11 repelling beads joined by 10 springs into a tree

Classical beads a to k move in a plane. Each of the springs ab, bc, bj, bk, cd, de, ef, fg, fh, fi has the energy r²/2, and each of the 55 pairs of beads adds 1/r, r being their distance. Springs can cross. Enclose the lowest energy E₀.

Bounds are rounded outwards (lower ones down, upper ones up), the best c down, and energies in other dimensions up. Unless stated otherwise, gaps come from the printed bounds.

For any w > 0, 1/r ≥ m(w) − wr²/2 with m = (3/2)w^(1/3), and equality at w = 1/r³. Giving each pair a weight w leaves Σ m(w) plus a quadratic form in the positions, with the matrix Ω = L − L(w), where L is the springs' graph Laplacian and L(w) that of the weights. So Ω ⪰ 0 proves E₀ ≥ Σ m(w).

Equal weights. The degrees are 1, 4, 2, 2, 2, 4, 1, 1, 1, 1, 1, and det(λ − L) = λ(λ − 1)⁴(λ³ − 7λ² + 10λ − 1)(λ³ − 9λ² + 22λ − 11). Its lowest nonzero root, 0.10805, must cover the eigenvalue 11w of L(w), so w = 0.009822 (rounded down) and E₀ ≥ 17.66.

Paths. There are 10, 15, 8, 7, 6, 9 pairs at graph distances D = 1, 2, 3, 4, 5, 6. Try w = c/D³. By Cauchy–Schwarz a pair's r² is at most D times the sum of r² along a shortest path, so it loads each spring there by c/D², shared equally among such paths. The loads, divided by c, are
bc ef: 1 + 4/4 + 4/9 + 4/16 + 6/25 + 9/36 = 3.1844
cd de: 1 + 2/4 + 5/9 + 7/16 + 6/25 + 9/36 = 2.9831
ab bj bk fg fh fi: 1 + 3/4 + 1/9 + 1/16 + 1/25 + 3/36 = 2.0469
Loads up to 1 keep Ω ⪰ 0, so c ≈ 0.3140. The unrounded c gives m ≈ 1.0196, 0.5098, 0.3399, 0.2549, 0.2039, 0.1699 and E₀ ≥ 25.09. Testing Ω directly allows c = 0.3708, for 26.52.

Free weights. E is convex in the Gram matrix of the beads, so its minimum in 10 dimensions is easy to find, and its unrounded distances give the best w, here rounded down.
pairs | D | r | w | m | r in 2D
ab bj bk fg fh fi | 1 | 1.274 | 0.483 | 1.1769 | 1.25–1.32
bc ef | 1 | 1.592 | 0.247 | 0.9411 | 1.61
cd de | 1 | 1.482 | 0.307 | 1.0119 | 1.49
ac cj ck eg eh ei | 2 | 2.473 | 0.0661 | 0.6065 | 2.22–2.93
aj ak gh gi hi jk | 2 | 1.932 | 0.138 | 0.7751 | 1.64–2.46
bd df | 2 | 3.073 | 0.0344 | 0.4878 | 3.10
ce | 2 | 2.963 | 0.0384 | 0.5061 | 2.98
ad dg dh di dj dk | 3 | 3.854 | 0.0174 | 0.3887 | 3.56–4.42
be cf | 3 | 4.555 | 0.0105 | 0.3285 | 4.59
ae cg ch ci ej ek | 4 | 5.290 | 0.00675 | 0.2835 | 4.98–5.91
bf | 4 | 6.147 | 0.0043 | 0.2439 | 6.20
af bg bh bi fj fk | 5 | 6.854 | 0.0031 | 0.2187 | 6.55–7.52
ag ah ai gj gk hj hk ij ik | 6 | 7.545 | 0.00232 | 0.1986 | 6.67–8.84
Ω has the diagonal 0.141, 2.246, 1.179, 1.213, 1.179, 2.246, 0.141, 0.141, 0.141, 0.141, 0.141, and exact elimination finds only the positive pivots 0.141, 0.346, 0.395, 0.399, 0.310, 0.855, 0.002, 0.001, 0.0004, 0.001. So E₀ ≥ 28.77. Weights of 14 digits (0.01 s) give 28.79, and with the best of 150 descents in 2D,
28.79 ≤ E₀ ≤ 29.11.

Relative to the upper bound, the gap is 39% with equal weights, 14% with paths, 8.9% with the best c and 1.1% with free weights. The relaxed optimum spans 5 dimensions (numerically), with Σx² = 105, 1.87, 1.87, 1.87, 1.87 along its principal axes. The trial has Σx² = 107, 6.07. Of the gap, from unrounded values, 0.2% is the quadratic form Ω, and the tangents lose 99.8%, led by the rows of aj (58.7%), ac (21.2%) and ad (8.3%). The best energies found in 1D (32.20) and in 3D (28.80) obey the same bound.